Consistent marginals for a spin-½ chain with XIZ, XX and ZX terms

Each site n ∈ ℤ has a spin ½, with Pauli matrices Xₙ, Yₙ, Zₙ, and

H = Σₙ [−XₙZₙ₊₂ − 0.5 (XₙXₙ₊₁ + ZₙXₙ₊₁)].

Bound the ground-state energy per site, e, by requiring a cluster's density matrix to look translation invariant.

Gaps and percentages come from the printed, rounded numbers, unless stated otherwise.

On sites 1…5, sharing each term equally among its copies gives

K = −(1/3) (X₁Z₃ + X₂Z₄ + X₃Z₅) − (1/8) (X₁X₂ + X₂X₃ + X₃X₄ + X₄X₅ + Z₁X₂ + Z₂X₃ + Z₃X₄ + Z₄X₅),

whose translates add up to H. The lowest of the 32 levels of K is −1.18443. So e ≥ −1.1845 (bounds are verified and rounded outwards). Averaged over translations, the true state has the same reduced density matrix (marginal) on sites 1…4 and on 2…5, and minimizing ⟨K⟩ under that condition raises the bound to −1.0871. To see what matters, each row below requires one more operator to have the same mean on all its copies in the cluster. Each was picked for its gain and simplicity, from up to 13 tried at that step.

operator | copies' means in the previous optimal density matrix | e ≥ | part of the full gain so far | lost if only this row is dropped (from unrounded values)
XₙXₙ₊₁ | 0.84, 0.66, 0.35, 0.37 | −1.1360 | 50% | 9%
ZₙXₙ₊₁ | 0.62, 0.32, 0.39, 0.47 | −1.1223 | 64% | 9%
ZₙZₙ₊₁ | 0.24, 0.30, 0.28, 0.39 | −1.1138 | 73% | 11%
XₙZₙ₊₂ | 0.606, 0.660, 0.607 | −1.1114 | 75% | 7%
XₙZₙ₊₁ | 0.40, 0.43, 0.39, 0.47 | −1.1053 | 81% | 6%

The multipliers of these conditions add terms that cancel between translates. Rounded, they give the certificate

K′ = −0.44 X₁Z₃ − 0.12 X₂Z₄ − 0.44 X₃Z₅ + 0.08 X₁X₂ − 0.28 X₂X₃ − 0.24 X₃X₄ − 0.06 X₄X₅ − 0.04 Z₁X₂ − 0.22 Z₂X₃ − 0.2 Z₃X₄ − 0.04 Z₄X₅ − 0.02 Z₁Z₂ − 0.04 Z₂Z₃ − 0.12 Z₃Z₄ + 0.18 Z₄Z₅ + 0.02 X₁Z₂ − 0.04 X₂Z₃ − 0.14 X₃Z₄ + 0.16 X₄Z₅.

The lowest of the 32 levels of K′ is −1.10562. So e ≥ −1.1057. The last row's −1.1053 uses the multipliers before rounding, and the full −1.0871 uses all the conditions, in separate certificates.

Matrix-product states of bond dimension χ give e ≤ −1.059 (χ = 2), −1.0781 (χ = 4) and −1.0782 (χ = 8 to 32). The best product state found has −1.0406, so the correlation energy is about 0.0376. The table's three lower bounds impose no condition, equal means for the terms of H, and equal marginals. The gap from the third to −1.0782 is given relative to the correlation energy.

cluster | states | no condition | terms of H | marginals | gap | time
1, 2, 3 | 8 | −1.335 | −1.225 | −1.224 | 388% | 0.4 s
1…4 | 16 | −1.284 | −1.224 | −1.224 | 388% | 0.02 s
1…5 | 32 | −1.1845 | −1.120 | −1.0871 | 24% | 0.03 s
1…6 | 64 | −1.144 | −1.107 | −1.0832 | 13% | 0.2 s
1…7 | 128 | −1.132 | −1.098 | −1.0812 | 8.0% | 2 s

Hence −1.0812 ≤ e ≤ −1.0782. The lower bound comes from the marginals on sites 1…7, by a separate certificate that is not printed. On sites 1…7, operators outside H close 85% of the gap left at −1.098.

uncertified mean | optimum on 5 spins | on 7 | trial state
XₙZₙ₊₂ | 0.566 | 0.553 | 0.543
XₙXₙ₊₁ | 0.581 | 0.597 | 0.607
ZₙXₙ₊₁ | 0.461 | 0.459 | 0.465
ZₙZₙ₊₁ | 0.311 | 0.325 | 0.324
XₙZₙ₊₁ | 0.449 | 0.455 | 0.460

The optimum has entropy 1.22 bits on sites 1…5 but 1.29 on 1…4, a drop that no translation-invariant state can have. On 1…7 the drop is 0.20 bits.

With coefficient g on O = ZₙXₙ₊₁, equal marginals within sites 1…6 and freshly optimized trial states with χ ≤ 16 give:

g | e ≥ | e ≤ | product state | gap | ⟨O⟩ at the optimum | in the trial state
−0.25 | −0.9727 | −0.9655 | −0.9231 | 17% | 0.426 | 0.436
−0.5 | −1.0832 | −1.0782 | −1.0406 | 13% | 0.456 | 0.465
−0.75 | −1.2004 | −1.1972 | −1.1600 | 8.6% | 0.481 | 0.486
−1 | −1.3232 | −1.3210 | −1.2808 | 5.5% | 0.502 | 0.503
−1.5 | −1.5862 | −1.5795 | −1.5248 | 12% | 0.540 | 0.529